The order of levels in a three-term power-law potential in three dimensions

(a) A particle in three dimensions has H = −∇² + V with V = 2r − 10/r + 6/r² (ħ²/2m = 1). Let E(n, ℓ) be the level with n radial nodes and angular momentum ℓ ≥ 0. Place E(1, 0) among the nodeless levels E(0, ℓ).
(b) As in (a), with V = 2r − 16/r + 6/r².

Bounds are rounded outwards (lower ones down, upper ones up). Percentages come from the rounded numbers as printed.

(a) Sector ℓ = 0. Here ∇²ψ = ψ″ + 2ψ′/r, with weight r². The Kratzer potential V₀ = 6/r² − 18/r has levels eₙ = −81/(n + 3)². Since
  r(V − V₀ − 8) = 2r² − 8r + 8 = 2(r − 2)² ≥ 0
min–max gives E(1, 0) ≥ −81/16 + 8 = 47/16.

Take φ = r³ e^(−5r/2) and the orthogonal χ = (r − 9/5)φ. Matrix elements are taken as (g, Hh) = ∫(g′h′ + Vgh). Averaging over the normalized φ², ⟨rⁿ⁺¹⟩/⟨rⁿ⟩ = (n + 9)/5, so ⟨1/r²⟩ = 25/56, ⟨1/r⟩ = 5/8, ⟨r⟩ = 9/5, ⟨r²⟩ = 18/5 and ⟨r³⟩ = 198/25. Then
  (φ, Hφ) = ⟨2r + 25/4 − 25/r + 15/r²⟩ = 18/5 + 25/4 − 125/8 + 375/56 = 129/140
  (φ, Hχ) = ⟨2r² + 53r/20 − 155/4 + 63/r − 27/r²⟩ = 36/5 + 477/100 − 155/4 + 315/8 − 675/56 = 379/700
  (χ, Hχ) = ⟨2r³ − 19r²/20 − 2301r/50 + 565/4 − 729/(5r) + 243/(5r²)⟩ = 396/25 − 171/50 − 20709/250 + 565/4 − 729/8 + 1215/56 = 4919/3500
  ‖χ‖² = ⟨r² − 18r/5 + 81/25⟩ = 18/5 − 162/25 + 81/25 = 9/25
The Ritz values solve (E − 129/140)(E − 4919/1260) = 143641/176400, so E(0, 0) ≤ 152/63 − √((1879/1260)² + 143641/176400) < 0.67 and E(1, 0) ≤ 152/63 + √((1879/1260)² + 143641/176400) < 4.16.

Sector ℓ = 1, where ψ = rf(r) times a harmonic and the weight is r⁴. Take f = φ = r^(5/2) e^(−3r), so that f′/φ = 5/(2r) − 3. Averaging over the normalized φ², ⟨rⁿ⁺¹⟩/⟨rⁿ⟩ = (n + 10)/6, so ⟨1/r²⟩ = 1/2, ⟨1/r⟩ = 2/3 and ⟨r⟩ = 5/3. Then
  kinetic = ⟨9 − 15/r + 25/(4r²)⟩ = 9 − 10 + 25/8 = 17/8
  potential = ⟨2r − 10/r + 6/r²⟩ = 10/3 − 20/3 + 3 = −1/3
and E(0, 1) ≤ 17/8 − 1/3 = 43/24 < 1.80.

Sector ℓ = 3, where ψ = r³f(r) times a harmonic and the weight is r⁸. Here H ≥ inf U with U = V + div W − W² and div W = W′ + 8W/r. For W = 2,
  div W = 16/r and W² = 4
  U = 2r − 4 + 6/r + 6/r²
  r²(U − 13/3) = 2r³ − 25r²/3 + 6r + 6 = 2r(r − 7/3)² + (r − 22/9)² + 2/81 ≥ 0
so E(0, 3) ≥ 13/3 > 4.33.

So E(0, 1) < E(1, 0) < E(0, 3), with 2.93 ≤ E(1, 0) ≤ 4.16, a width of 36% of its numerical height above E(0, 0). These bounds don't place E(0, 2). Numerically (uncertified), E(1, 0) ≈ 4.084, E(0, 0) ≈ 0.620, E(0, 1) ≈ 1.777, E(0, 2) ≈ 3.363 and E(0, 3) ≈ 4.942.

(b) Sector ℓ = 0. Here ∇²ψ = ψ″ + 2ψ′/r, with weight r². The Kratzer potential V₀ = 6/r² − 21/r has levels eₙ = −441/(4(n + 3)²). Since
  r(V − V₀ − 120/19) = 2r² − 120r/19 + 5 = 2(r − 30/19)² + 5/361 ≥ 0
min–max gives E(1, 0) ≥ −441/64 + 120/19 = −699/1216.

Take φ = r^(5/2) e^(−3r) and the orthogonal χ = (r − 4/3)φ. Averaging over the normalized φ², ⟨rⁿ⁺¹⟩/⟨rⁿ⟩ = (n + 8)/6, so ⟨1/r²⟩ = 6/7, ⟨1/r⟩ = 6/7, ⟨r⟩ = 4/3, ⟨r²⟩ = 2 and ⟨r³⟩ = 10/3. Then
  (φ, Hφ) = ⟨2r + 9 − 31/r + 49/(4r²)⟩ = 8/3 + 9 − 186/7 + 21/2 = −185/42
  (φ, Hχ) = ⟨2r² + 19r/3 − 46 + 673/(12r) − 49/(3r²)⟩ = 4 + 76/9 − 46 + 673/14 − 14 = 65/126
  (χ, Hχ) = ⟨2r³ + 11r²/3 − 517r/9 + 1499/12 − 850/(9r) + 196/(9r²)⟩ = 20/3 + 22/3 − 2068/27 + 1499/12 − 1700/21 + 56/3 = 29/756
  ‖χ‖² = ⟨r² − 8r/3 + 16/9⟩ = 2 − 32/9 + 16/9 = 2/9
The Ritz values solve (E + 185/42)(E − 29/168) = 4225/3528, so E(0, 0) ≤ −237/112 − √((769/336)² + 4225/3528) < −4.65 and E(1, 0) ≤ −237/112 + √((769/336)² + 4225/3528) < 0.43.

Sector ℓ = 1, where ψ = rf(r) times a harmonic and the weight is r⁴. Take f = φ = r^(3/2) e^(−3r), so that f′/φ = 3/(2r) − 3. Averaging over the normalized φ², ⟨rⁿ⁺¹⟩/⟨rⁿ⟩ = (n + 8)/6, so ⟨1/r²⟩ = 6/7, ⟨1/r⟩ = 6/7 and ⟨r⟩ = 4/3. Then
  kinetic = ⟨9 − 9/r + 9/(4r²)⟩ = 9 − 54/7 + 27/14 = 45/14
  potential = ⟨2r − 16/r + 6/r²⟩ = 8/3 − 96/7 + 36/7 = −124/21
and E(0, 1) ≤ 45/14 − 124/21 = −113/42 < −2.69.

Sector ℓ = 3, where ψ = r³f(r) times a harmonic and the weight is r⁸. Here H ≥ inf U with U = V + div W − W² and div W = W′ + 8W/r. For W = 2,
  div W = 16/r and W² = 4
  U = 2r − 4 + 6/r²
  r²(U − 7/5) = 2r³ − 27r²/5 + 6 = (r − 9/5)²(2r + 9/5) + 21/125 ≥ 0
so E(0, 3) ≥ 7/5 = 1.4.

So E(0, 1) < E(1, 0) < E(0, 3), with −0.58 ≤ E(1, 0) ≤ 0.43, a width of 20% of its numerical height above E(0, 0). These bounds don't place E(0, 2). Numerically (uncertified), E(1, 0) ≈ 0.374, E(0, 0) ≈ −4.687, E(0, 1) ≈ −2.707, E(0, 2) ≈ −0.218 and E(0, 3) ≈ 2.036.